Handy–Bessis bounds for the potential −0.2x⁴ on −2 < x < 2

A particle is held in −2 < x < 2 by hard walls, where ψ = 0. It has H = p² + V, with V = −0.2x⁴ and ħ = 2m = 1. Bound the lowest level, E₀.

Bounds, including derived ones, are rounded outwards (lower ones down, upper ones up). Widths and widening factors come from the printed numbers.

The lowest state has no node, so μₜ = ∫xᵗψ dx are the moments of a positive measure. For a test function h, (H − E)h = R with
  R = −h″ + (−0.2x⁴ − E)h.
At E = E₀, ∫Rψ dx = −σh(−2) − σh(2), where σ = |ψ′| at x = 2. Taking h = xᵗ for even t gives
  −0.2μₜ₊₄ − Eμₜ − t(t − 1)μₜ₋₂ + 2σ·2ᵗ = 0
With μ₀ = 1, in terms of E, μ₂ and μ₄,
  σ = 0.5E + 0.1μ₄
  μ₆ = −10 + 20E − 5Eμ₂ + 4μ₄
  μ₈ = 80E − 60μ₂ + 16μ₄ − 5Eμ₄
  μ₁₀ = 370E − 100E² + 25E²μ₂ − 86μ₄ − 20Eμ₄
  μ₁₂ = 2800 − 4320E − 400E² + 1700Eμ₂ − 864μ₄ − 80Eμ₄ + 25E²μ₄

Their Hankel matrix must be positive, also when weighted by 4 − x². For instance,
  μ₂μ₆ − μ₄² = −10μ₂ + 20Eμ₂ − 5Eμ₂² + 4μ₂μ₄ − μ₄² ≥ 0
  μ₄μ₈ − μ₆² = −100 + 400E − 400E² − 100Eμ₂ + 200E²μ₂ + 80μ₄ − 80Eμ₄ − 25E²μ₂² − 60μ₂μ₄ + 40Eμ₂μ₄ − 5Eμ₄² ≥ 0
Where that fails, some h has R > 0 and is not negative at a wall, which the integral above forbids at E₀. At E = 0,
  h = −x² + 4.04
  h″ = −2
  R = 0.2x⁶ − 0.808x⁴ + 2
R is positive for −2 < x < 2, with minimum 0.046 at x ≈ ±1.64. As h > 0 too, the local energy E + R/h exceeds E, and E₀ > 0 (Barta).
At E = 0.47,
  h = x⁸ − 7.5x⁶ + 10.2x⁴ − 248x² + 1052.84
  h″ = 56x⁶ − 225x⁴ + 122.4x² − 496
  R = −0.2x¹² + 1.5x¹⁰ − 2.51x⁸ − 2.875x⁶ + 9.638x⁴ − 5.84x² + 1.1652
R is positive for −2 < x < 2, with minimum 0.063 at x ≈ ±1.43. Also h > 0, so E₀ > 0.47.
At E = 0.66,
  h = −x⁴ + 20x² − 63
  h″ = −12x² + 40
  R = 0.2x⁸ − 4x⁶ + 13.26x⁴ − 1.2x² + 1.58
R is positive for −2 < x < 2, with minimum 1.6 at x ≈ ±0.215. Here h(2) = 1, and h changes sign at x ≈ ±1.98. Kept only where h < 0, so that hR < 0, the test function is a trial state of energy below E, so E₀ < 0.66.
At E = 0.4727,
  h = −x⁸ + 7.44x⁶ − 10.2x⁴ + 245x² − 1036.8
  h″ = −56x⁶ + 223.2x⁴ − 122.4x² + 490
  R = 0.2x¹² − 1.488x¹⁰ + 2.5127x⁸ + 3.483112x⁶ − 11.01846x⁴ + 6.5885x² + 0.09536
R is positive for −2 < x < 2, with minimum 0.095 at x = 0. Here h(2) = 0.16, and h changes sign just inside the walls, so E₀ < 0.4727.
The table has the best bounds found as more moments are used, each with an exactly checked h. Diagonalization guides the search for E. The interval's width is relative to the first excitation energy, E₁ − E₀ ≈ 1.61.

moments up to | largest parity block | E₀ | width | seconds
x⁴ | 2 | ≥ −3.21 | — | 0.05
x⁶ | 2 | ≥ 0.07 | — | 0.07
x⁸ | 3 | [0.42, 0.61] | 0.12 | 0.06
x¹⁰ | 3 | [0.425, 0.56] | 0.084 | 0.06
x¹² | 4 | [0.4703, 0.4724] | 0.0013 | 0.08
x¹⁴ | 4 | [0.4706, 0.47165] | 6.5×10⁻⁴ | 0.07
x¹⁶ | 5 | [0.47110, 0.47151] | 2.5×10⁻⁴ | 0.07
x²⁰ | 6 | [0.4713456, 0.4713478] | 1.4×10⁻⁶ | 0.09
x²⁴ | 7 | [0.47134645, 0.47134646] | 6.2×10⁻⁹ | 0.1

With moments up to x⁸: leaving out the matrix weighted by 4 − x² widens the interval to [0.42, 0.73], by a factor of 1.6.

Let E* be the lowest level for odd states. With test functions x h, and now μₜ = ∫xᵗ x ψ dx and σ = x |ψ′| at x = 2,
  R = −h″ − 2x⁻¹h′ + (−0.2x⁴ − E)h
  −0.2μₜ₊₄ − Eμₜ − t(t + 1)μₜ₋₂ + 2σ·2ᵗ = 0
  σ = 0.5E + 0.1μ₄
  μ₆ = −30 + 20E − 5Eμ₂ + 4μ₄
  μ₈ = 80E − 100μ₂ + 16μ₄ − 5Eμ₄
At E = 1.95,
  h = x⁴ − 17x² + 52.1
  h′ = 4x³ − 34x
  h″ = 12x² − 34
  R = −0.2x⁸ + 3.4x⁶ − 12.37x⁴ + 13.15x² + 0.405
R is positive for −2 < x < 2, with minimum 0.41 at x = 0. Also h > 0, so E* > 1.95.
At E = 2.2,
  h = −x⁶ − 50x⁴ + 770x² − 2215
  h′ = −6x⁵ − 200x³ + 1540x
  h″ = −30x⁴ − 600x² + 1540
  R = 0.2x¹⁰ + 10x⁸ − 151.8x⁶ + 595x⁴ − 694x² + 253
R is positive for −2 < x < 2, with minimum 4.9 at x ≈ ±0.908. Here h(2) = 1, and h changes sign just inside the walls, so E* < 2.2.
Moments up to x²⁴ put E* in [2.08014471, 2.08014476], and E* − E₀ in [1.60879825, 1.60879831].